Ground-state bootstrap of two coupled Kerr oscillators with one-photon driving

Bosonic modes a and b have, with no cut-off on the number of quanta,
  H = a†²a² − 2a†a + 0.25(a† + a) + b†²b² + 2b†b − (b† + b) + 2(a†b + b†a).
Bound its lowest eigenvalue E₀ on both sides.

Bounds, including derived ones, are rounded outwards (lower ones down, upper ones up). Widths and growth factors come from the printed numbers, and keep two significant digits.

Means are taken in a ground state, averaged over complex conjugation, so they are real. The equations of motion are
  [a, H] = 2a†a² − 2a + 2b + 0.25
  [b, H] = 2b†b² + 2a + 2b − 1
Stationarity, ⟨[O, H]⟩ = 0, gives
  O = a: 2⟨a†a²⟩ − 2⟨a⟩ + 2⟨b⟩ + 0.25 = 0
  O = b: 2⟨b†b²⟩ + 2⟨a⟩ + 2⟨b⟩ − 1 = 0
  O = a²: 4⟨a†a³⟩ − 2⟨a²⟩ + 4⟨ab⟩ + 0.5⟨a⟩ = 0
  O = a†b: −2⟨a†b†a²⟩ + 2⟨b†²ab⟩ + 2⟨a†a⟩ + 4⟨b†a⟩ − 2⟨b†b⟩ − ⟨a⟩ − 0.25⟨b⟩ = 0
  O = ab: 2⟨a†a²b⟩ + 2⟨b†ab²⟩ + 2⟨a²⟩ + 2⟨b²⟩ − ⟨a⟩ + 0.25⟨b⟩ = 0
No operator lowers the ground energy, so ⟨O†[H, O]⟩ ≥ 0:
  O = a: −2⟨a†²a²⟩ + 2⟨a†a⟩ − 2⟨b†a⟩ − 0.25⟨a⟩ ≥ 0
  O = a†: 2⟨a†²a²⟩ + 2⟨a†a⟩ + 2⟨b†a⟩ + 0.25⟨a⟩ − 2 ≥ 0
  O = b: −2⟨b†²b²⟩ − 2⟨b†a⟩ − 2⟨b†b⟩ + ⟨b⟩ ≥ 0
  O = b†: 2⟨b†²b²⟩ + 2⟨b†a⟩ + 6⟨b†b⟩ − ⟨b⟩ + 2 ≥ 0
  O = a†a: −2⟨b†a⟩ − 0.25⟨a⟩ ≥ 0
  O = a†b: 2⟨a†²b†a²b⟩ − 2⟨a†b†²ab²⟩ − 2⟨a†b†a²⟩ + 2⟨b†²ab⟩ − 2⟨b†²b²⟩ + ⟨a†ab⟩ + 0.25⟨b†ab⟩ − 2⟨b†a⟩ − 4⟨b†b⟩ + ⟨b⟩ ≥ 0

For a short certificate, H equals −7.06 + v†Gv, where the positive pivots of G's Gaussian elimination show that it is a sum of squares:
  v = (b†b, a†a, b, a, b†, a†, 1), G = [1, 0, 0.5115, 0.2268, −0.5115, −0.2268, −1.101; 0, 1, −0.3, −0.3631, 0.3, 0.3631, −2.207; 0.5115, −0.3, 2.7931, 1.747, 0, 0.0195, −0.302; 0.2268, −0.3631, 1.747, 1.1867, −0.0195, 0, 0.4143; −0.5115, 0.3, 0, −0.0195, 0.4089, 0.253, −0.1865; −0.2268, 0.3631, 0.0195, 0, 0.253, 0.2273, −0.5274; −1.101, −2.207, −0.302, 0.4143, −0.1865, −0.5274, 6.4238], pivots ≈ 1.0, 1.0, 2.4, 0.055, 0.0031, 0.0019, 0.041
So E₀ ≥ −7.06.

By themselves, squares O†O with O above degree 2 add nothing, since their leading terms can't cancel. They count in the rows that impose both ⟨O†O⟩ ≥ 0 and ⟨O†[H, O]⟩ ≥ 0. The table has the least and greatest ⟨H⟩ that the constraints allow, for all O up to a degree, from exactly checked semidefinite duals. The width between them is relative to 1.27, the best upper bound's gain over the best coherent state, whose energy is about −5.410.

constraints | free moments | lower | upper | width | seconds
squares only | 37 | −6.698 | none | — | 0.05
both, degree 2 | 51 | −6.697 | −4.52 | 1.7 | 0.2
both, degree 3 | 120 | −6.683057 | −6.6757 | 0.0058 | 2
both, degree 4 | 228 | −6.68303585 | −6.68303584 | 7.9×10⁻⁹ | 31

A trial state with 30 oscillator states a mode gives E₀ ≤ −6.68303584. With constraints left out at degree 3, each bound's distance from the opposite end of the best interval, [−6.68303585, −6.68303584], grows by the factor in brackets:

restriction | lower | upper
O above degree 2 only annihilates | −6.6889 (×280) | −5.13 (×210)
O above degree 2 has at most one creation operator | −6.68400 (×46) | −6.23 (×62)
no O above degree 2 mixes modes | −6.6854 (×110) | −6.30 (×52)
⟨O†[H, O]⟩ ≥ 0 only to degree 2, stationarity kept | −6.68321 (×8.2) | −6.28 (×55)
⟨O†O⟩ only to degree 2 | −6.6869 (×180) | −6.645 (×5.2)

With ⟨H⟩ at most the trial state's energy, the constraints bound other means, beside uncertified values.

mean of | certified at degree 3 | an optimum with squares only
a†a | [2.17640, 2.17662] | 2.18
b†b | [1.06338, 1.06353] | 1.06
a†²a² | [3.25010, 3.25085] | 3.24
a† + a | [−2.58376, −2.58345] | −2.57
a†² + a² | [2.20766, 2.20795] | 2.15
a†b + b†a | [−2.94229, −2.94196] | −2.94
a†b† + ab | [−1.97823, −1.97798] | −1.94
a†b†ab | [2.01260, 2.01306] | 2.02

The best coherent state, rounded to a = −1.3 and b = 1, gives E₀ ≤ −5.373. The ratio ⟨a†²a²⟩/⟨a†a⟩² is in [0.6860, 0.6864], so the number distribution is narrower than Poisson's. The variance of a + a† is in [0.8846, 0.8870], below the vacuum's 1. The covariance of a†a and b†b is negative, in [−0.3024, −0.3012].